Weighted clusters for the SU(3) Heisenberg model on the hyperoctagon lattice

SU(3) spins, each with three colours, sit on the infinite hyperoctagon lattice (the cubic three-coordinated net (10,3)-a). Its 3D cell has four sites (A1 to A4), and A3(0,1,0) is A3 shifted by (0,1,0) cells. Each cell's six bonds are equivalent, with J = 1: A1–A2, A1–A3(0,1,0), A1–A4(0,0,−1), A2–A3, A2–A4, A3–A4(1,0,0).
H = Σ J Pᵢⱼ counts each bond once. Pᵢⱼ swaps two sites' colours. Bound the ground-state energy per site, e.

Bounds are rounded outwards (lower ones down, upper ones up), and a tiny safety margin can shift even round values. Gaps and percentages come from the printed numbers.

Let p be the mean of ⟨P⟩ over the bonds. Then e = 1.5 p. The contents of Young diagrams with at most three rows show 3p ≥ −2 on a three-arm star (A1, A2, A3(0,1,0), A4(0,0,−1)). Multiplying by 0.5 gives e ≥ −1.0000.

Any state bounds e from above. These repeat a unit along the given cell vectors, perhaps with commuting or disjoint gates on top, so that interval arithmetic can evaluate them on the infinite lattice.
optimized unit | repeated by | e ≤
eight unentangled spins | (1,1,2) (1,0,0) (0,1,0) | 10⁻⁶
two 10-site clusters | (1,3,1) (1,1,2) (1,0,0) | −0.4740
two 10-site clusters joined by five 3-site and one 2-site gate | (1,3,1) (1,1,2) (1,0,0) | −0.5815

For Anderson's cluster bound, spread one cell's total coupling, 6 for p, over the matching terms in a cluster, to make an operator W. Averaged over its symmetry copies, ⟨W⟩ = 4e in the ground state, so e ≥ λ/4 for its lowest eigenvalue λ. The weights can be tuned, and other terms added with weights that cancel over equivalent places, since neither changes that average. These are five of 18 clusters tried with tuned weights, each the best trade-off of bound and simplicity in its size range, except IV, picked as a weaker contrast:
I, A1 with its three neighbours: A1, A2, A3(0,1,0), A4(0,0,−1)
II, A1 with two of its three neighbours and four further sites: A1, A3(0,1,0), A4(0,0,−1), A2(0,1,0), A2(0,0,−1), A3(−1,0,−1), A4(1,1,0)
III, A1 with its three neighbours and four further sites: A1, A2, A3(0,1,0), A4(0,0,−1), A2(0,1,0), A2(0,0,−1), A3(−1,0,−1), A4(1,1,0)
IV, a bond with its four neighbours and two further sites: A1, A2, A3, A4, A3(0,1,0), A4(0,0,−1), A3(−1,0,−1), A4(1,1,0)
V, A1 with its three neighbours and six further sites: A1, A2, A3(0,1,0), A4(0,0,−1), A3, A4, A2(0,1,0), A2(0,0,−1), A3(−1,0,−1), A4(1,1,0)

The table has certified lower bounds on e, with the number of free weights in brackets. The gap is from a row's best bound to the best trial state's energy, relative to 1.0815, that state's depth below the infinite-temperature energy 0.5.
cluster | sites | bonds | equal weights | tuned weights | added pair terms | added three-site terms | gap | seconds
I | 4 | 3 | −1.0001 | none free | none free | none free | 39% | <0.1
II | 7 | 6 | −0.9906 | −0.9534 (2) | −0.9307 (5) | −0.8934 (10) | 29% | 0.5
III | 8 | 7 | −1.0266 | −0.8760 (3) | −0.8513 (9) | −0.8385 (23) | 24% | 1
IV | 8 | 7 | −1.0812 | −0.9156 (3) | −0.8674 (9) | −0.8507 (23) | 25% | 1
V | 10 | 9 | −0.9829 | −0.8590 (1) | −0.8286 (3) | not run | 23% | 1
On V, tuned weights close 31% of the gap from −0.9829 and added pair terms 7.6%.

Number the sites of V from 1 to 10. Each row's terms share its weight evenly.
for | terms | equal weight | mean in a ground state of that W | tuned weight
p | 1–2, 1–3, 1–4 | 2 | −0.216 | 3.9
p | 2–5, 2–6, 3–7, 3–10, 4–8, 4–9 | 4 | −0.875 | 2.1
Equal weights let p be −0.875 on 2–5 but −0.216 on the equivalent 1–2. Tuning gives these two terms the weights 0.35 and 1.3, and both means become −0.573 in a mixture of the tuned W's lowest states. For the Young diagrams [4,3,3], [4,4,2], [5,3,2], [5,4,1], [6,3,1], W's lowest levels are −3.4360, −3.3302, −3.2752, −3.1256, −3.0803, and no other sector goes below the least of them. With these rounded weights, interval Cholesky factorization proves W ≥ −3.4360, so e ≥ −0.8590.

That optimum still tells apart operators that the lattice makes equivalent. Added terms equalize the set below.
added terms | mean beforehand | weight
P on 1–5, 1–6, 1–7, 1–8, 1–9, 1–10 | 0.323 | 0.36
P on 2–3, 2–4, 3–4 | 0.202 | −0.16
P on 5–6, 7–10, 8–9 | −0.333 | −0.2
The two earlier weights are now 3.63, 2.37. With this rounding, W ≥ −3.3147, so e ≥ −0.8287, a gain of 0.0303. The table's −0.8286 comes from a separate certificate, with the weights tuned to seven decimals.

The best lower bound is the table's entry for V with added pair terms, whose certificate isn't printed. So −0.8286 ≤ e ≤ −0.5815, which is 0.5815 to 0.8286 below the unentangled state's 0. Diagonalizing 8 sites with periods (1,1,0) (1,0,1) (0,1,1) gives an uncertified −0.6124.